The mixture A₄B₂C₂ in a one-dimensional trap, with contact forces

Four bosons A of mass 6, two bosons B of mass 1 and two bosons C of mass 1 move in ℝ, each with p²/2m + ½mx² (ħ = ω = 1). A pair at distance r has V = 0.1δ(r) for AA, V = −0.4δ(r) for AB, V = −0.2δ(r) for AC, V = −0.1δ(r) for BB, V = −0.1δ(r) for BC and V = −0.2δ(r) for CC. E is the ground-state energy.

Bounds, including those on the pairs' levels, are rounded outwards (lower ones down, upper ones up). The gap and percentages come from the printed numbers.

The total mass is 24 + 2 + 2 = 28. Post's identity makes H − 1/2 a sum of pair terms ½wp² + ½kr² + V, with k = mm′/28 and w = (m + m′)²/(28mm′). For gδ(r) the lowest level is η√(wk), where 2Γ(¾ − η/2)/Γ(¼ − η/2) = −γ and γ = g/(w³k)^¼.
pair | number | k | w | √(wk) | γ | η | level ≥
AA | 6 | 9/7 | 1/7 | 0.4286 | 0.4041 | 0.6955 | 0.2980
AB | 8 | 3/14 | 7/24 | 0.2500 | −1.4813 | −1.0031 | −0.2508
AC | 8 | 3/14 | 7/24 | 0.2500 | −0.74066 | −0.0623 | −0.0156
BB | 1 | 1/28 | 1/7 | 0.07143 | −0.9899 | −0.3306 | −0.0237
BC | 4 | 1/28 | 1/7 | 0.07143 | −0.9899 | −0.3306 | −0.0237
CC | 1 | 1/28 | 1/7 | 0.07143 | −1.9799 | −1.9013 | −0.1359
So E ≥ 0.5 + 6 × 0.2980 − 8 × 0.2508 − 8 × 0.0156 − 0.0237 − 4 × 0.0237 − 0.1359 = −0.0976.

The internal kinetic energy of A₄, B₂ and C₂ can be reshared, since any normalized mix of pᵢ − P/N, pⱼ − P′/N′ and two species' relative momentum is conjugate to r, with P and P′ their total momenta. A share s from N bosons of total mass M gives like pairs w = 4s/M, and n unlike pairs √w = Σ√(s(N − 1)²/Mn) + √((M + M′)²/28MM′n). A gives 0.388 (was 6/7) to AA, 0.458 (was 1/14) to AB and 0.154 (was 1/14) to AC; B gives 0.892 (was 6/7) to AB, 0.062 (was 1/14) to BB and 0.046 (was 1/14) to BC; C gives 0.732 (was 6/7) to AC, 0.112 (was 1/14) to BC and 0.156 (was 1/14) to CC (90 ms to optimize).
pair | w, rounded down | √(wk) | γ | η | level ≥
AA | 0.388 × 1/6 ≥ 0.064666 | 0.2883 | 0.7323 | 0.8149 | 0.2349
AB | [√(0.458 × 3/64) + √(0.892 × 1/16) + √(169/2688)]² ≥ 0.40116 | 0.2932 | −1.1663 | −0.5491 | −0.1610
AC | [√(0.154 × 3/64) + √(0.732 × 1/16) + √(169/2688)]² ≥ 0.30205 | 0.2544 | −0.7215 | −0.0436 | −0.0111
BB | 0.062 × 2 ≥ 0.12400 | 0.06655 | −1.10084 | −0.4651 | −0.0310
BC | [√(0.046 × 1/8) + √(0.112 × 1/8) + √(1/28)]² ≥ 0.14679 | 0.07241 | −0.96999 | −0.3074 | −0.0223
CC | 0.156 × 2 ≥ 0.31200 | 0.1056 | −1.102 | −0.4666 | −0.0493
Now E ≥ 0.5 + 6 × 0.2349 − 8 × 0.1610 − 8 × 0.0111 − 0.0310 − 4 × 0.0223 − 0.0493 = 0.3631.

From above take exp(−½Σar²), with a = 1.1 for AA, 0.54 for AB, 0.35 for AC, 0.083 for BB, 0.072 for BC and 0.095 for CC. A pair has ⟨r²⟩ = (1/2)R and ⟨δ⟩ = 1/√(πR), where R is its resistance in a network of conductances a. Modes within A have stiffness 4 × 1.1 + 2 × 0.54 + 2 × 0.35 = 6.18, within B have stiffness 4 × 0.54 + 2 × 0.083 + 2 × 0.072 = 2.47 and within C have stiffness 4 × 0.35 + 2 × 0.072 + 2 × 0.095 = 1.734. Energies are rounded up.
pair | R | (1/4)a(1/m + 1/m′) | (1/4)kR | ⟨V⟩ | all such pairs
AA | 2/6.18 ≈ 0.3236 | 0.0917 | 0.1041 | 0.0992 | 1.7700
AB | (3/4)/6.18 + (1/2)/2.47 + 1/4.581 ≈ 0.5421 | 0.1575 | 0.0291 | −0.3065 | −0.9592
AC | (3/4)/6.18 + (1/2)/1.734 + 1/3.070 ≈ 0.7354 | 0.1021 | 0.0394 | −0.1315 | 0.0800
BB | 2/2.47 ≈ 0.8097 | 0.0415 | 0.0073 | −0.0626 | −0.0138
BC | (1/2)/2.47 + (1/2)/1.734 + 1/1.987 ≈ 0.9941 | 0.0360 | 0.0089 | −0.0565 | −0.0464
CC | 2/1.734 ≈ 1.153 | 0.0475 | 0.0103 | −0.1050 | −0.0472
With the centre of mass, E ≤ 1.2834.

So 0.3631 ≤ E ≤ 1.2834. The gap 0.9203 is 20% of the trial state's Σ|⟨V⟩| = 4.49, and resharing closed 33% of Post's. Gaussians of the unrounded widths overshoot the reshared levels by totals of 0.1101 for AA, 0.5489 for AB, 0.1734 for AC, 0.0140 for BB, 0.0465 for BC and 0.0222 for CC, leaving 0.0052 for the trial state's extra kinetic energy and rounding. Attraction wins, as E is below the free 4. Without the trap this state has internal energy −0.442 or less, so some of the atoms bind by themselves.

Changing only AB gives:
V for AB | A's share to AB | Post | reshared | upper
0.4δ(r) | 0.1 | 3.908 | 4.041 | 4.831
−0.2δ(r) | 0.21 | 1.784 | 1.935 | 2.404
−0.8δ(r) | 0.792 | −6.813 | −4.164 | −1.631